NO¹⁴⁺ at a bond length of 0.15: a two-sided bound from Temple's inequality, and the terms that raise the lower bound

An electron moves around two fixed nuclei on the z axis: A, of charge 8, at z = −0.075, and B, of charge 7, at z = 0.075. Its distances are a from A and b from B. E is the ground-state energy. In atomic units, without the constant Coulomb energy between A and B,
  H = −∇²/2 + V, with V = −8/a − 7/b.
The task is to bound E from both sides, without a basis set. Proved bounds are rounded outwards at each step, starting from unrounded values. The window and the final percentages come from the printed energies, and a number after “at most” is rounded up.

The configurations are |a − b| ≤ 0.15 ≤ a + b. Let c = (a² + b² − 0.0225)/(2ab), the cosine of the angle between the directions to A and B. The lowest state is unique and has no nodes, so it is a function of a and b. With Δ = ∇²,
  |∇a|² = 1, |∇b|² = 1, ∇a·∇b = c, Δa = 2/a, Δb = 2/b.

Let E₁ be the next level among states of this form, or the start of their continuum if there is none. On these states (H − E)(H − E₁) ≥ 0, as no level lies between. For a trial state with mean ⟨H⟩ < E₁ and variance σ² = ⟨H²⟩ − ⟨H⟩², that gives
  ⟨H⟩ − σ²/(E₁ − ⟨H⟩) ≤ E ≤ ⟨H⟩ (Temple's inequality).
E₁ may be replaced by a proved lower bound that is still above ⟨H⟩, but not by a variational estimate, which is too high. So first bound E₁ from below.

Give the nuclei shares κ₁ and κ₂ of the kinetic energy, with κ₁ + κ₂ = 1. The two parts are hydrogen-like, with levels −32/(κ₁n²) and −49/(2κ₂n²) for n ≥ 1. At the best split, these add up to −(8/n₁ + 7/n₂)²/2. By Weyl's inequality, n₁ = n₂ = 1 bounds the lowest level, and n₁ = 2, n₂ = 1 the second. This proves E₁ ≥ −60.5.

That argument ignores how much the two nuclei's lowest orbitals overlap. The Birman–Schwinger principle uses it. Let T = (k² − ∇²)/2. The eigenvalues of T⁻¹(1/a) are 1/(kn) for n ≥ 1, and the largest belongs to the Sturmian exp(−ka). So in the inner product ⟨f|T|g⟩,
  kT⁻¹(8/a + 7/b) ≤ 15/2 + (8Π₁ + 7Π₂)/2,
where Π₁ and Π₂ project on the two nuclei's Sturmians. Their overlap is O = (1 + w) exp(−w), with w = 0.15k, so the second largest eigenvalue of 8Π₁ + 7Π₂ is Λ = 7.5 − √(0.25 + 56O²). At most one level lies below −k²/2 if 15/2 + Λ/2 ≤ k. Iterate, working from unrounded values and rounding k up:
  k | O | Λ | 15/2 + Λ/2
  11 | 0.5089 | 3.6588 | 9.3294
  9.33 | 0.5920 | 3.0417 | 9.0209
  9.03 | 0.6076 | 2.9254 | 8.9627
  8.97 | 0.6108 | 2.9020 | 8.9510
  8.96 | 0.6113 | 2.8981 | 8.9490
  8.95 | 0.6118 | 2.8942 | 8.9471
The condition holds at k = 8.95, which proves E₁ ≥ −40.1.

The better of these is E₁ ≥ −40.1. Now take ψ = P exp(−S). For any function g,
  H(g exp(−S)) = (Wg + ∇S·∇g − Δg/2) exp(−S), with W = V + ΔS/2 − |∇S|²/2.
The variance is the mean square of Hψ/ψ − ⟨H⟩, the deviation of the local energy. Each round shows how much of it lies in a few regions, but chooses its term by scanning a fixed list of 14 terms for P and 3 for S, with S limited to three terms in all. A constant in a denominator is tried at two values, and the better is used. Terms are ranked by the lower bound that they give. The best term, one of the next four, the one with the lowest ⟨H⟩ and a few drawn at random are shortlisted and optimized more thoroughly, and the best of them is kept. A large variational calculation, which is no part of the proof, is done first to set the regions and the constants, to measure gains and to judge when to stop.
The tables below are only computed. Those of the shortlists use unrounded values, and leave out near-ties with the best. For each state that is kept, P is optimized again after S is rounded, and ⟨H⟩ and σ² are enclosed by quadrature with rigorous error bounds.

Start with S = 7a + 5b and P = 1. The local energy is
  W = −1/a − 2/b − 37 − 35c,
so its mean and variance follow from those of its terms, which are shown rounded:
  term | mean | covariances with the terms so far
  1/a | 9.2285 | 70.31
  1/b | 8.1199 | −0.58, 46.83
  c | 0.44569 | −1.485, −1.364, 0.2261
Then ⟨H⟩ ≈ −78.067 and σ² ≤ 238. Temple's correction is at most 238/37.9 ≤ 6.28, which proves −84.35 ≤ E ≤ −78.06.

Round 1. Of four regions, which may overlap, those with the most variance are:
  region | probability | share of σ² | mean deviation there
  a < 0.06 | 9% | 23% | −2
  b < 0.06 | 6% | 46% | −19
  c < −0.4 | 8% | 28% | 20
With S = αa + βb, some shortlisted terms for P have these values of ∇S·∇g − Δg/2:
  g = (a − b)⁶: −6(a − b)⁵/a + 6(a − b)⁵/b + 30(a − b)⁴(c − 1) + 6α(1 − c)(a − b)⁵ + 6β(a − b)⁵(c − 1)
  g = b²: −3 + 2βb + 2αbc
  g = a²: −3 + 2αa + 2βac
  g = b: −1/b + β + αc
  g = 1/(0.3 + b)³: 3/(b(0.3 + b)⁴) − 3β/(0.3 + b)⁴ − 3αc/(0.3 + b)⁴ − 6/(0.3 + b)⁵
With all the parameters optimized again for each shortlisted term:
  term | its coefficient | ⟨H⟩ | σ² | lower bound
  (a − b)⁶ in P | 4600 | −78.3278 | 124 | −81.57
  b² in P | 18 | −77.2027 | 138 | −80.93
  a² in P | 17 | −77.0861 | 164 | −81.52
  (a − b)² in S | −6.4 | −78.5515 | 5.09 | −78.684
  b in P | no gain (meaning under about 1% of what is left to gain)
  1/(0.3 + b)³ in P | 0.032 | −76.8586 | 152 | −81.00
Keep (a − b)² in S. Rounded, S = 6.23a + 5.16b − 6.4(a − b)² and P = 1.
Then ⟨H⟩ ≈ −78.5521 and σ² ≤ 5.07. Temple's correction is at most 5.07/38.4 ≤ 0.133, which proves −78.686 ≤ E ≤ −78.552.

Round 2. Of four regions, which may overlap, those with the most variance are:
  region | probability | share of σ² | mean deviation there
  a < 0.06 | 8% | 15% | −1.7
  b < 0.06 | 7% | 10% | −0.7
  a > 0.25 | 13% | 39% | 3.5
With S = αa + βb + γ(a − b)², some shortlisted terms for P have these values of ∇S·∇g − Δg/2:
  g = a²: −3 + 2αa + 4γa(1 − c)(a − b) + 2βac
  g = 1/(0.5 + a + b): 1/(a(0.5 + a + b)²) + 1/(b(0.5 + a + b)²) − α(1 + c)/(0.5 + a + b)² − β(1 + c)/(0.5 + a + b)² − 2(1 + c)/(0.5 + a + b)³
  g = ab: −a/b − b/a − c + αb + βa + 2γa(a − b)(c − 1) + 2γb(1 − c)(a − b) + αac + βbc
  g = (a + b)²: −2(a + b)/a − 2(a + b)/b − 2(1 + c) + 2α(1 + c)(a + b) + 2β(1 + c)(a + b)
  g = b²: −3 + 2βb + 4γb(a − b)(c − 1) + 2αbc
With all the parameters optimized again for each shortlisted term:
  term | its coefficient | ⟨H⟩ | σ² | lower bound
  a² in P | −1.4 | −78.57933 | 2.44 | −78.6428
  1/(0.5 + a + b) in P | −0.18 | −78.60217 | 0.359 | −78.6115
  ab in P | −1.7 | −78.59308 | 1.45 | −78.6307
  (a + b)² in P | −0.42 | −78.59320 | 1.45 | −78.6309
  b² in P | −1.4 | −78.56587 | 2.82 | −78.6393
Keep 1/(0.5 + a + b) in P. Rounded, S = 6.72a + 5.66b − 6.5(a − b)² and P = 1 − 0.183/(0.5 + a + b).
Then ⟨H⟩ ≈ −78.602107 and σ² ≤ 0.365. Temple's correction is at most 0.365/38.5 ≤ 0.00949, which proves −78.61160 ≤ E ≤ −78.60210.

Round 3. Of four regions, which may overlap, those with the most variance are:
  region | probability | share of σ² | mean deviation there
  a < 0.06 | 8% | 63% | −0.9
  b < 0.06 | 7% | 5% | 0.19
  c < −0.4 | 7% | 33% | within ±0.05
With S = αa + βb + γ(a − b)², some shortlisted terms for P have these values of ∇S·∇g − Δg/2:
  g = 1/(0.1 + a): 1/(a(0.1 + a)²) − α/(0.1 + a)² + 2γ(a − b)(c − 1)/(0.1 + a)² − βc/(0.1 + a)² − 1/(0.1 + a)³
With all the parameters optimized again for each shortlisted term:
  term | its coefficient | ⟨H⟩ | σ² | lower bound
  1/(0.1 + a) in P | −0.0011 | −78.60270 | 0.280 | −78.6100
  b² in P | no gain
  a(a − b)² in P | 1.8 | −78.60281 | 0.156 | −78.6069
  (a + b)² in P | no gain
  ab in P | no gain
Keep a(a − b)² in P. Rounded, S = 6.78a + 5.62b − 6.3(a − b)² and P = 1 − 0.181/(0.5 + a + b) + 1.8a(a − b)².
Then ⟨H⟩ ≈ −78.602766 and σ² ≤ 0.160. Temple's correction is at most 0.160/38.5 ≤ 0.00416, which proves −78.60693 ≤ E ≤ −78.60276.

Round 4. Of four regions, which may overlap, those with the most variance are:
  region | probability | share of σ² | mean deviation there
  a < 0.06 | 9% | 26% | −0.23
  b < 0.06 | 7% | 23% | −0.20
  c < −0.4 | 7% | 35% | 0.31
With S = αa + βb + γ(a − b)², some shortlisted terms for P have these values of ∇S·∇g − Δg/2:
  g = (a − b)⁶: −6(a − b)⁵/a + 6(a − b)⁵/b + 30(a − b)⁴(c − 1) + 6α(1 − c)(a − b)⁵ + 6β(a − b)⁵(c − 1) + 24γ(1 − c)(a − b)⁶
  g = a: −1/a + α + 2γ(1 − c)(a − b) + βc
  g = (a + b)³: −3(a + b)²/a − 3(a + b)²/b − 6(1 + c)(a + b) + 3α(1 + c)(a + b)² + 3β(1 + c)(a + b)²
With all the parameters optimized again for each shortlisted term:
  term | its coefficient | ⟨H⟩ | σ² | lower bound
  1/(0.1 + a) in P | no gain
  (a − b)⁶ in P | −140 | −78.602858 | 0.0523 | −78.60422
  a in P | no gain
  (a + b)³ in P | no gain
  (a + b)² in P | no gain
Keep (a − b)⁶ in P. Rounded, S = 6.765a + 5.61b − 6.47(a − b)² and P = 1 − 0.178/(0.5 + a + b) + 1.6a(a − b)² − 140(a − b)⁶.
Then ⟨H⟩ ≈ −78.602853 and σ² ≤ 0.0526. Temple's correction is at most 0.0526/38.5 ≤ 0.00137, which proves −78.60423 ≤ E ≤ −78.60285.
In one more round, the best term closes less than a fifth of the gap from the last table's best bound to the large calculation's E, so stop here.

The window is 0.0014 wide, at most 1.8×10⁻⁵ of the binding energy below the continuum at 0. The large variational calculation gives E ≈ −78.60306 and E₁ ≤ −32.1 (computed). So 85% of the window lies below E, and a better bound on E₁ could cut Temple's correction by at most 18%.